Proving Temple's hypothesis for ¹A₁, ³B₂ and ¹B₂ in Li₂He⁶⁺ (isosceles triangle with apex angle 120°, R = 1.5 bohr)

Two electrons move in the continuum around fixed nuclei: Li(1) and Li(2) are each a distance R from He, at an angle of 120°, where R = 1.5. In atomic units Ĥ = h₁ + h₂ + 1/r₁₂, with h = −∇²/2 − 3/r_Li(1) − 2/r_He − 3/r_Li(2). Energies omit the nuclear repulsion, 2·6/1.5 + 9/2.598 ≈ 11.464. The point group is C2v, with Li(1) at (0, 1.30, −0.19), He at (0, 0, 0.56) and Li(2) at (0, −1.30, −0.19). In each of the sectors ¹A₁ (totally symmetric), ³B₂ (transforming like y) and ¹B₂, the levels are E₀ ≤ E₁ ≤ …, with each multiplet counted once. How much repulsion must a bound on E₁ keep for Temple's inequality to bound E₀?

Bounds are rounded outwards (lower ones and ρ down, upper ones up). Gaps and widths come from the printed numbers, and the gaps are rounded up.

For a normalized ψ of K symmetrized correlated Gaussians, λ = ⟨Ĥ⟩ is an upper bound and r = (Ĥ − λ)ψ is the residual. If λ < ρ ≤ E₁, then (Ĥ − E₀)(Ĥ − ρ) ≥ 0, which gives Temple's E₀ ≥ λ − ‖r‖²/(ρ − λ). Even with half its kinetic energy, h is certified to stay above −14. So with T the electrons' kinetic energy and any s > 0, Ĥ + c ≥ (T + s)/2 for c = 28 + s/2. Dividing the product by Ĥ + c discounts the residual's short wavelengths, and gives the weighted bound E₀ ≥ λ − μ(ρ + c)/(ρ − λ) for a certified μ ≥ 2⟨r|(T + s)⁻¹|r⟩. Both norms are rounded up far enough to cover the rounding of λ.

The states of h below −2.01 are counted by the eigenvalues above 1 of its Birman–Schwinger kernel. Expanding that in 1518 Sturmians, with a bound on the rest, shows that eigenvalue number 18 is at most 0.968, so there are only 17: 8×a₁ + 4×b₂ + 4×b₁ + a₂. Gaussian orbitals |i⟩ approximate those, and 3×b₂ + 4×a₁ + a₂ + 2×b₁ more, marked °, allow for correlation. Bounds on their residuals prove h ≥ Σ eᵢ|i⟩⟨i| − 2.01(1 − P), where P projects on all 27. These are the main ones used below, with their radius about the centre of charge, their mean inverse distance from each kind of centre (which shows where they sit) and their e:

orbital | √⟨r²⟩ | ⟨1/r_Li(1)⟩ | ⟨1/r_He⟩ | e
1a₁ | 1.30 | 1.54 | 0.86 | −7.148
1b₂ | 1.38 | 1.70 | 0.69 | −7.004
2a₁ | 1.02 | 0.89 | 2.03 | −5.657
3a₁ | 1.41 | 0.70 | 0.79 | −3.806
2b₂ | 1.6 | 0.73 | 0.84 | −3.339
4a₁ | 2.1 | 0.56 | 0.64 | −3.059
3b₂ | 2.2 | 0.65 | 0.56 | −2.845
4b₂ | 2.0 | 0.72 | 0.53 | −2.664
6a₁ | 2.4 | 0.51 | 0.62 | −2.482
6b₂° | 2.2 | 0.78 | 0.63 | −1.425
7b₂° | 2.1 | 1.42 | 0.54 | −1.076

Without repulsion a configuration has its bare energy, the sum of its e. A state with an electron outside P is only known to lie above −7.148 − 2.01 = −9.158, a ceiling on every bound from these orbitals. Bazley's projection restores part of the repulsion: by Cauchy–Schwarz, 1/r₁₂ is at least the operator that is (Q r₁₂ Q)⁻¹ on a set Q of configurations and 0 elsewhere, so that replacement lowers every level. A bound is set either by an eigenvalue of the matrix inside Q or by something left outside. Q starts from the lowest two configurations. Each later step adds the lowest one outside if that holds the bound down, and otherwise the one that gains most at that step. The first few give a certificate: with their bare energies D on a diagonal and a rounded matrix M ≥ Q r₁₂ Q, completing squares in D + M⁻¹ − x leaves as many negative ones as there are eigenvalues below x. That is done with the exact M⁻¹ and shown rounded, without terms under 0.0005, and rounding M and x can leave it a little below the table's row for the same configurations. The conclusions use each table's last row, and not these short certificates. Each table also shows how far below λ the two bounds on E₀ fall with that ρ, rounded up.

¹A₁ has 12·13/2 (a₁⊗a₁) + 7·8/2 (b₂⊗b₂) + 6·7/2 (b₁⊗b₁) + 2·3/2 (a₂⊗a₂) = 130 configurations. With K = 256 (35 s), λ = −13.7351936, ‖r‖² = 0.325, s = 5, c = 30.5 and μ = 2.64×10⁻⁶.

added to Q | its bare energy | ρ set by | ρ | ρ − λ | Temple gap | weighted gap
nothing |  | (1b₂)² | −14.008 | −0.2728064 | no bound | no bound
(1a₁)² | −7.148 − 7.148 = −14.296 | Q's matrix | −13.671 | 0.0641936 | 5.07 | 0.0006922
(1b₂)² | −7.004 − 7.004 = −14.008 | Q's matrix | −12.885 | 0.8501936 | 0.383 | 0.0000547
(2a₁)² | −5.657 − 5.657 = −11.314 | Q's matrix | −12.866 | 0.8691936 | 0.374 | 0.0000536
1a₁ 4a₁ | −7.148 − 3.059 = −10.207 | Q's matrix | −12.857 | 0.8781936 | 0.371 | 0.0000531
1b₂ 3b₂ | −7.004 − 2.845 = −9.849 | Q's matrix | −12.848 | 0.8871936 | 0.367 | 0.0000526
1b₂ 7b₂° | −7.004 − 1.076 = −8.080 | Q's matrix | −12.839 | 0.8961936 | 0.363 | 0.0000521
all 130 |  | Q's matrix | −12.744 | 0.9911936 | 0.328 | 0.0000473

In this order it takes one configuration to lift ρ above λ. For the first three, with x = −12.869:

rows of M | rows of M⁻¹, to four decimals | diagonal of D + M⁻¹ − x
1.601  −0.824  −0.088 | 0.8538  0.4336  0.1096 | −0.5732
−0.824  1.654  −0.125 | 0.4336  0.8297  0.1202 | −0.3093
−0.088  −0.125  1.180 | 0.1096  0.1202  0.8684 | 2.4234

The quadratic form is about 2.423(v₃ + 0.045v₁ + 0.050v₂)² − 0.578(v₁ − 0.741v₂)² + 0.0019v₂². Outside Q nothing is below 1a₁ 2a₁ at −12.805, so E₁ ≥ −12.869, against the table's −12.866.

³B₂ has 12·7 (a₁⊗b₂) + 6·2 (b₁⊗a₂) = 96 configurations. With K = 256 (33 s), λ = −13.7167740, ‖r‖² = 0.311, s = 5, c = 30.5 and μ = 1.71×10⁻⁶.

added to Q | its bare energy | ρ set by | ρ | ρ − λ | Temple gap | weighted gap
nothing |  | 1b₂ 2a₁ | −12.661 | 1.0557740 | 0.295 | 0.0000289
1a₁ 1b₂ | −7.148 − 7.004 = −14.152 | 1b₂ 2a₁ | −12.661 | 1.0557740 | 0.295 | 0.0000289
1b₂ 2a₁ | −7.004 − 5.657 = −12.661 | Q's matrix | −12.072 | 1.6447740 | 0.190 | 0.0000192
2a₁ 2b₂ | −5.657 − 3.339 = −8.996 | Q's matrix | −12.063 | 1.6537740 | 0.189 | 0.0000191
2a₁ 3b₂ | −5.657 − 2.845 = −8.502 | Q's matrix | −12.054 | 1.6627740 | 0.188 | 0.0000190
1a₁ 2b₂ | −7.148 − 3.339 = −10.487 | Q's matrix | −12.049 | 1.6677740 | 0.187 | 0.0000190
2a₁ 6b₂° | −5.657 − 1.425 = −7.082 | Q's matrix | −12.044 | 1.6727740 | 0.186 | 0.0000189
all 96 |  | Q's matrix | −12.024 | 1.6927740 | 0.184 | 0.0000187

Dropping the repulsion already gives ρ > λ. For the first three, with x = −12.064:

rows of M | rows of M⁻¹, to four decimals | diagonal of D + M⁻¹ − x
2.457  −0.357  −0.036 | 0.4200  0.0876  0.0193 | −1.6680
−0.357  1.761  −0.221 | 0.0876  0.5951  0.0755 | −0.0019
−0.036  −0.221  1.783 | 0.0193  0.0755  0.5706 | 3.6386

The quadratic form is about 3.639(v₃ + 0.005v₁ + 0.021v₂)² − 1.668(v₁ − 0.052v₂)² + 0.0011v₂². Outside Q nothing is below 1b₂ 3a₁ at −10.810, so E₁ ≥ −12.064, against the table's −12.063.

¹B₂ has 12·7 (a₁⊗b₂) + 6·2 (b₁⊗a₂) = 96 configurations. With K = 256 (33 s), λ = −12.672729, ‖r‖² = 0.392, s = 5, c = 30.5 and μ = 5.79×10⁻⁶.

added to Q | its bare energy | ρ set by | ρ | ρ − λ | Temple gap | weighted gap
nothing |  | 1b₂ 2a₁ | −12.661 | 0.011729 | 33.5 | 0.008807
1a₁ 1b₂ | −7.148 − 7.004 = −14.152 | 1b₂ 2a₁ | −12.661 | 0.011729 | 33.5 | 0.008807
1b₂ 2a₁ | −7.004 − 5.657 = −12.661 | Q's matrix | −11.894 | 0.778729 | 0.504 | 0.000139
1a₁ 2b₂ | −7.148 − 3.339 = −10.487 | Q's matrix | −11.872 | 0.800729 | 0.490 | 0.000135
1a₁ 4b₂ | −7.148 − 2.664 = −9.812 | Q's matrix | −11.862 | 0.810729 | 0.484 | 0.000134
1b₂ 6a₁ | −7.004 − 2.482 = −9.486 | Q's matrix | −11.856 | 0.816729 | 0.480 | 0.000133
1a₁ 7b₂° | −7.148 − 1.076 = −8.224 | Q's matrix | −11.850 | 0.822729 | 0.477 | 0.000132
all 96 |  | Q's matrix | −11.777 | 0.895729 | 0.438 | 0.000122

Dropping the repulsion already gives ρ > λ. For the first three, with x = −11.873:

rows of M | rows of M⁻¹, to four decimals | diagonal of D + M⁻¹ − x
0.808  −0.274  0.000 | 1.3220  0.2490  0.0424 | −0.9570
−0.274  1.510  −0.323 | 0.2490  0.7342  0.1250 | −0.0538
0.000  −0.323  1.897 | 0.0424  0.1250  0.5484 | 1.9344

The quadratic form is about 1.934(v₃ + 0.022v₁ + 0.065v₂)² − 0.958(v₁ − 0.257v₂)² + 0.0014v₂². Outside Q nothing is below 1b₂ 3a₁ at −10.810, so E₁ ≥ −11.873, against the table's −11.872.

Below, E₀ is enclosed by λ and the smallest gap. Separate Ritz calculations bound E₁ from above. The width of E₀'s enclosure is given relative to the ionization energy (the ion's ground energy, from a separate trial function, less this level's upper bound: −7.144 + 13.735 = 6.591 for ¹A₁, −7.144 + 13.716 = 6.572 for ³B₂, −7.144 + 12.672 = 5.528 for ¹B₂).

sector | leading configurations of E₀ → E₁ (uncertified) | E₀ | width | E₁ | E₁ − E₀
¹A₁ | (1a₁)² (63%) → (1b₂)² (49%) | [−13.7352409, −13.7351936] | 0.00072% | [−12.744, −12.637] | [0.991, 1.099]
³B₂ | 1a₁ 1b₂ (over 99%) → 1b₂ 2a₁ (99%) | [−13.7167927, −13.7167740] | 0.00028% | [−12.024, −12.005] | [1.692, 1.712]
¹B₂ | 1a₁ 1b₂ (82%) → 1b₂ 2a₁ (81%) | [−12.672851, −12.672729] | 0.0022% | [−11.777, −11.659] | [0.895, 1.014]

The lowest triplet is ³B₂, as the same methods give ³A₁ ≥ −12.150, ³B₁ ≥ −10.337 and ³A₂ ≥ −10.207.